Three protons and four neutrons in the 0d5/2 shell with pairing and a quadrupole force: bounds on the lowest I = 11/2, T = 1/2 level

Three protons and four neutrons occupy one j = 5/2 orbit, a finite basis of 12 states, as in the simplest model of ²³Na on a ¹⁶O core. In MeV,
H = −3 n₀ − 0.66 n₁ − 0.1 n₂ + 0.41 n₃ + 0.5 n₄ − 0.36 n₅,
where n_J counts the pairs of angular momentum J = 0, …, 5 (isospin 1 for even J, 0 for odd). The pair energies are those of a quadrupole–quadrupole attraction, rounded, with a further 2 MeV of attraction for J = 0. Bound E, the lowest of the three levels with total spin I = 11/2 and isospin T = 1/2.

Bounds are rounded outwards (lower ones down, upper ones up), and the certificate's collected terms down. Gaps and percentages come from the printed numbers.

⟨H⟩ depends only on the mean n_J ≥ 0, so minimizing it under any conditions that every state obeys bounds E from below. There are 7·6/2 = 21 pairs, so E ≥ 21·(−3) = −63. Written as a sum over pairs, T² fixes Y = n₀ + n₂ + n₄ at T(T + 1)/2 + 3·7·5/8 = 27/2. Likewise I² fixes X = 2 n₁ + 6 n₂ + 12 n₃ + 20 n₄ + 30 n₅ at I(I + 1) + 7·5·j(j + 1) = 143/4 + 1225/4 = 342. These sum rules give −22.73, at n₀ = 153/20, n₄ = 117/20 and n₅ = 15/2.

The square of the rank-k multipole operator (k = 2, …, 5) can't be negative. Recoupled into pairs, it is G_k = 7 + 2 Σ R_k(J) n_J ≥ 0, with R_k(J) = −6(−1)^J{5/2 5/2 J; 5/2 5/2 k} (a 6j symbol). The isovector one (k ≥ 1) is G′_k = 21 + 2 (Σ_(J even) − 3 Σ_(J odd)) R_k(J) n_J ≥ 0. The five holes form pairs too. In a channel of w = 2J + 1 (singlet) or 3(2J + 1) (triplet) states, reordering the operators counts h_J = n_J + w(1 − 2·7/12) ≥ 0 of them, so n₀ ≥ 1/2, n₁ ≥ 1/2, n₂ ≥ 5/2, n₃ ≥ 7/6, n₄ ≥ 9/2 and n₅ ≥ 11/6. The SO(5) quasi-spin Casimir gives n₀ = [(7 − v)(11 − v)/4 + t(t + 1) − 3/4]/6 at seniority v and reduced isospin t. State counting allows (v, t) = (3, 1/2) and (5, 1/2), with n₀ = 4/3 and 1/2, so n₀ ≤ 4/3.

Of these 16 inequalities the minimum violates eight. Each step imposes the violated one that raises the bound most. Only the closest runners-up are named, and bounds come from the unrounded minima.
1. Imposing n₀ ≤ 4/3 gives E ≥ −6.04, at n₀ = 4/3, n₂ = 379/42, n₄ = 22/7 and n₅ = 15/2. In its place, G₅ (which was −8.5) would give −13.27, G′₁ (which was −25) would give −13.83 and G₃ (which was −12) would give −13.99.
2. Imposing n₃ ≥ 7/6 gives E ≥ −4.24, at n₀ = 4/3, n₂ = 158/21, n₃ = 7/6, n₄ = 65/14 and n₅ = 19/3. In its place, G′₁ (which was −25) would give −4.29, G₅ (which was −2.2) would give −5.31 and n₄ ≥ 9/2 would give −5.43.
3. G′₁ = 21 − (70 n₀ − 186 n₁ + 46 n₂ − 66 n₃ − 10 n₄ + 150 n₅)/35 is −15.2 there. Imposing G′₁ ≥ 0 gives E ≥ −3.17, at n₀ = 4/3, n₁ ≈ 1.19, n₂ ≈ 5.15, n₃ = 7/6, n₄ ≈ 7.01 and n₅ ≈ 5.15. In its place, n₁ ≥ 1/2 would give −3.79.
Now all 16 hold. For a certificate, subtract the conditions with rounded multipliers, collect terms, and give all 21 pairs the lowest coefficient:
H ≥ H − 2.643 (4/3 − n₀) − 0.9629 h₃ − 0.07031 G′₁ − 0.8868 (Y − 27/2) − 0.03482 (X − 342)
≥ 20.0031 − 1.1032 n₀ − 1.1033 n₁ − 1.1034 n₂ − 1.1034 n₃ − 1.1033 n₄ − 1.1033 n₅
≥ 20.0031 − 21·1.1034 ≥ −3.17.
Leaving out one group at a time, the linear program falls to −5.85 without seniority, to −3.98 without the hole pairs and to −3.79 without the G′_k, and can spare the even-rank G_k or the odd-rank G_k.

Trial states in this sector bound E from above. One of greatest G₂, with n_J ≈ 1.11, 1.23, 4.39, 1.93, 8.00, 4.33, gives E ≤ −1.35. The best I = 11/2, T = 1/2 vector in 9 determinants (9 ms), with n_J ≈ 1.27, 1.11, 4.13, 2.15, 8.10, 4.24, gives E ≤ −1.55. The best vector's excess of 1.62 MeV over −3.17 comes from the certificate's terms (multiplier times value in the unrounded state), led by 0.9629·0.983 for h₃ (58%), 0.07031·7.12 for G′₁ (31%) and 2.643·0.0612 for (4/3 − n₀) (10%). The other 1% is rounding and smaller terms.

For O of the form a†a†a† (T1) or a†a†a (T2), the three-body terms of O†O + OO† ≥ 0 cancel, which leaves 25 matrix conditions on the n_J, of size ≤ 6. Step 3 violates six, above all T2 at rank 3/2 and isospin 3/2. That one implies 10 n₀ + 89 n₁ + 4 n₂ + 116 n₃ + 44 n₄ − 135 n₅ ≥ 0, where step 3 has −112, and this cut alone gives −2.84. With all 25, a minimum (uncertified) has n_J ≈ 1.33, 1.34, 4.47, 1.45, 7.70, 4.70.
conditions | E ≥ | gap | time
sum rules | −22.73 | 605% | <1 ms
linear program | −3.17 | 46% | 1 ms
+ T1 | −3.16 | 46% | 20 ms
+ T2 | −2.59 | 30% | 40 ms
Gaps to the upper bound are shares of the 3.5 MeV spread of the pair energies. So −2.59 ≤ E ≤ −1.55 MeV, with the lower bound from the T2 row, whose own certificate isn't printed.

Nearby spins have these numbers of levels, two lower bounds and upper bound.
I | levels | linear program | + T1, T2 | E ≤
3/2 | 3 | −5.61 | −5.18 | −4.59
5/2 | 4 | −7.19 | −6.65 | −5.74
7/2 | 4 | −3.87 | −3.31 | −2.24
9/2 | 4 | −4.88 | −4.36 | −3.31
11/2 | 3 | −3.17 | −2.59 | −1.55
13/2 | 2 | −2.72 | −2.05 | −1.54
15/2 | 1 | 0.01 | 0.81 | 1.59
17/2 | 1 | 0.60 | 1.46 | 1.60
The lowest T = 1/2 level lies at or below −5.74. Run on all 9 possible spins, listed or not, the linear program proves that it has I = 5/2, the least bound among the rest being −5.61 at I = 3/2.